Seven quantum particles joined as a network of 15 bonds: bounds from springs

Seven distinguishable particles of mass 1 move in the one-dimensional continuum at zero total momentum. They are bonded along 13, 14, 17, 24, 25, 26, 27, 35, 36, 37, 45, 46, 56, 57, 67, and H = Σpᵢ²/2mᵢ + Σ_bonds v(r), with ħ = 1. Bound the ground-state energy E for v = ln r and v = r⁴.

Bounds are rounded outwards (lower ones down, upper ones up), and the constants in their formulas in the safe direction. Percentages come from the printed numbers.

If the kinetic energy is at least Σap², with each p conjugate to its bond, then E is at least the sum of the lowest levels e(a) of ap² + v. The naive split divides each particle's 1/2m equally among its bonds. Any springs kr²/2 on the bonds give a split that wastes nothing: if their ground state has ⟨r²⟩ = (1/2)D on a bond, then a = kD²/2 and p = Σₗ⟨rₗ·r⟩pₗ/⟨r²⟩ (optimized Hall–Post). In the tables D, a and e are rounded down in turn, and sums count each bond of a row. For k = 1 the normal modes' z = ω² solve (z − 6)²(z⁴ − 18z³ + 117z² − 326z + 329) = 0, and are 2.77, 3.64, 4.81, 6, 6, 6.77, so Σω = ΣD ≈ 13.27.
bonds | naive a | D | a
13 | 1/6 + 1/8 = 7/24 | 0.97252 | 0.47289
14 | 1/6 + 1/8 = 7/24 | 0.99361 | 0.49363
17 | 1/6 + 1/10 = 4/15 | 0.94261 | 0.44425
24 | 1/8 + 1/8 = 1/4 | 0.90927 | 0.41338
25, 26 | 1/8 + 1/10 = 9/40 | 0.86288 | 0.37228
27 | 1/8 + 1/10 = 9/40 | 0.87955 | 0.38680
35, 36 | 1/8 + 1/10 = 9/40 | 0.87955 | 0.38680
37 | 1/8 + 1/10 = 9/40 | 0.86288 | 0.37228
45, 46 | 1/8 + 1/10 = 9/40 | 0.87494 | 0.38276
56 | 1/10 + 1/10 = 1/5 | 0.81649 | 0.33332
57, 67 | 1/10 + 1/10 = 1/5 | 0.82837 | 0.34309

For v = ln r, scaling gives e(a) ≥ −0.529838 + (ln a)/2. The best springs obey k ∝ 1/D, solved by iteration (0.06 s) and rounded.
bond | naive e | e at k = 1 | tuned k | D | a | e
13 | −1.1460 | −0.9043 | 0.77 | 1.08120 | 0.45006 | −0.9291
14 | −1.1460 | −0.8829 | 0.75 | 1.11167 | 0.46342 | −0.9144
17 | −1.1908 | −0.9356 | 0.81 | 1.03745 | 0.43590 | −0.9451
24 | −1.2230 | −0.9716 | 0.86 | 0.96908 | 0.40381 | −0.9833
25 (×2) | −1.2757 | −1.0239 | 0.93 | 0.89656 | 0.37377 | −1.0219
27 | −1.2757 | −1.0048 | 0.91 | 0.91936 | 0.38457 | −1.0077
35 (×2) | −1.2757 | −1.0048 | 0.91 | 0.92151 | 0.38637 | −1.0054
37 | −1.2757 | −1.0239 | 0.92 | 0.90894 | 0.38003 | −1.0136
45 (×2) | −1.2757 | −1.0101 | 0.91 | 0.92212 | 0.38688 | −1.0047
56 | −1.3346 | −1.0792 | 1 | 0.83551 | 0.34903 | −1.0562
57 (×2) | −1.3346 | −1.0648 | 0.98 | 0.85340 | 0.35686 | −1.0451
Summing over bonds gives E ≥ −18.9152 (naive), −15.0095 (k = 1) and −15.0036 (tuned k). Parabolas α + 5.72 kr²/2 that touch v lie above it, so envelope theory gives Σα + (1/2)Σω ≤ −19.7542 + 6.2721 × √5.72, and E ≤ −4.7535. A Gaussian with variances sD has ⟨H⟩ ≤ 1.5681/s + 7.5 ln s − 10.043, so E ≤ −14.2807 at s = 0.209. Write it as exp(−ρ²/4s). Any function of this hyperradius ρ sees at most −1.0454∇² + 15 ln ρ − 22.162 in 6 dimensions, the operator that reproduces those terms, so E ≤ −14.4737.
Thus −15.0036 ≤ E ≤ −14.4737. Relative to ⟨T⟩ = 7.5, the three splits fall short by 59%, 7.1% and 7.1%, and the envelope misses by 130%. Tuning the springs closes 1% of the gap left at k = 1.

For v = r⁴, scaling gives e(a) ≥ 1.06036 a^(2/3). The best springs obey k ∝ D, solved by iteration (0.06 s) and rounded.
bond | naive e | e at k = 1 | tuned k | D | a | e
13 | 0.4663 | 0.64361 | 0.98 | 0.99282 | 0.48298 | 0.65273
14 | 0.4663 | 0.66229 | 1 | 1.00903 | 0.50907 | 0.67603
17 | 0.4393 | 0.61735 | 0.96 | 0.96721 | 0.44903 | 0.62178
24 | 0.4208 | 0.58841 | 0.94 | 0.94430 | 0.41910 | 0.59383
25 (×2) | 0.3922 | 0.54873 | 0.9 | 0.90890 | 0.37174 | 0.54820
27 | 0.3922 | 0.56291 | 0.91 | 0.92370 | 0.38821 | 0.56428
35 (×2) | 0.3922 | 0.56291 | 0.91 | 0.92323 | 0.38782 | 0.56390
37 | 0.3922 | 0.54873 | 0.9 | 0.90382 | 0.36760 | 0.54413
45 (×2) | 0.3922 | 0.55899 | 0.91 | 0.91500 | 0.38093 | 0.55720
56 | 0.3626 | 0.50975 | 0.86 | 0.86792 | 0.32391 | 0.50011
57 (×2) | 0.3626 | 0.51966 | 0.87 | 0.87762 | 0.33504 | 0.51150
Summing over bonds gives E ≥ 6.0181 (naive), 8.51363 (k = 1) and 8.51449 (tuned k). Parabolas α + 1.6 kr²/2 that touch v lie below it, so envelope theory gives Σα + (1/2)Σω ≥ −2.0144 + 6.3536 × √1.6, and E ≥ 6.0223. A Gaussian with variances sD has ⟨H⟩ ≤ 1.5885/s + 38.480 s², so E ≤ 8.6864 at s = 0.274. Functions of its hyperradius see at most −1.0590∇² + 0.80167 ρ⁴ in 6 dimensions, so E ≤ 8.6170.
Thus 8.51449 ≤ E ≤ 8.6170. Relative to the best upper bound, the three splits fall short by 30%, 1.2% and 1.2%, and the envelope misses by 30%. Tuning the springs closes under 1% of the gap left at k = 1.